Random isotopes in a harmonic hexagonal close-packed lattice: the zero-point energy

Atoms of mass 1 on the infinite hexagonal close-packed lattice have one displacement x each. A site has 6 in-plane bonds and 6 interlayer bonds. A bond costs ½K(x_i − x_j)², with K = 1 (in-plane) and 3 (interlayer). Independently, with probability 2/3, each atom has its mass multiplied by 1/2.
Bound the quantum ground-state energy per atom, e, with ħ = 1.

Bounds and ranges, including those in percent, are rounded outwards (lower ends down, upper ends up). Gaps and other percentages come from the printed bounds.

Let ξ = 1 or 2 be the factor on an atom's inverse mass, so that ξ_k = ⟨ξᵏ⟩ = 5/3, 3, 17/3, 11. With D the force-constant matrix in mass-weighted coordinates, e = ½ tr √D per atom. This is 2.406800 to 2.406841 if every ξ = 1, and 3.403730 to 3.403787 if every ξ = 2. It is jointly concave in the ξ's and, as a trace norm, jointly convex in their square roots. By Jensen's inequality, the uniform crystal with ξ = 5/3 gives e ≤ 3.10722, and that with ξ = 1.628 ≤ ⟨√ξ⟩² gives e ≥ 3.07091. The latter is also the energy of two pure domains, up to rounding, and in that form e ≥ 1/3 × 2.406800 + 2/3 × 3.403730 ≥ 3.07142.

At most μ₀ = 1 mode per atom can have ω > 0. The moments μ_k = tr Dᵏ per atom are sums over closed walks on the atoms. Staying has the weight 24/m, and stepping along a bond −K/m. Using one atom j times brings a factor ξ_j:
μ₁ = 24ξ₁ = 40
μ₂ = 576ξ₂ + 60ξ₁² = 5684/3
μ₃ = 13824ξ₃ + 4320ξ₁ξ₂ − 336ξ₁³ = 885424/9
μ₄ = 331776ξ₄ + 138240ξ₁ξ₃ + 69612ξ₂² − 26040ξ₁²ξ₂ + 3912ξ₁⁴ = 145660388/27

Now 2e sums ω over the modes, and μ_k sums ω²ᵏ. By Hölder's inequality, e ≤ ½√(μ₀μ₁) ≤ 3.1623 and e ≥ ½√(μ₁³/μ₂) ≥ 2.9059. Polynomials that are nonnegative for ω ≥ 0 and have no odd power beyond ω, summed over the modes, do better:
(ω − 5)²(ω − 7)²(ω² + 24ω + 179) = ω⁶ − 183ω⁴ + 19371ω² − 120960ω + 219275 ≥ 0, so 241920e ≤ 219275μ₀ + 19371μ₁ − 183μ₂ + μ₃, or e ≤ 3.0828.
ω(ω − 5)²(ω − 8)²(209ω³ + 5434ω² + 50441ω + 175760) = 209ω⁸ − 38802ω⁶ + 2673089ω⁴ − 102084800ω² + 281216000ω ≥ 0, so 562432000e ≥ 102084800μ₁ − 2673089μ₂ + 38802μ₃ − 209μ₄, or e ≥ 3.0379.

Such polynomials with n double roots need the moments up to μ_2n, and the best roots are Gauss nodes. The moments are exact, from an expansion in the fluctuations of ξ with the listed number of terms.
n | μ_2n/μ_(2n−1) | terms | e ≥ | e ≤ | gap/upper bound | seconds from n − 1 to n
2 | 54.8 | 1700 | 3.044 | 3.081 | 1.2% | 0.007
3 | 58.2 | 25124 | 3.0640 | 3.0747 | 0.35% | 0.04
4 | 60.1 | 343346 | 3.06893 | 3.07311 | 0.14% | 0.9
The moments haven't caught up with the lower bound from uniform crystals, and 3.07142 ≤ e ≤ 3.07311.

The random mixture lies at most 0.056% above two pure domains. At other probabilities, with n = 3 or the domains for the lower bound:
probability | μ₁ | μ₂ | e ≥ | e ≤ | excess over domains
0.1 | 26.4 | 821.4 | 2.50649 (domains) | 2.50913 | at most 0.11%
0.25 | 30 | 1101.75 | 2.6560 (domains) | 2.6593 | at most 0.13%
0.5 | 36 | 1575 | 2.9052 (domains) | 2.9089 | at most 0.13%
0.75 | 42 | 2055.75 | 3.15449 (domains) | 3.15746 | at most 0.094%
0.9 | 45.6 | 2347.8 | 3.30403 (domains) | 3.30632 | at most 0.070%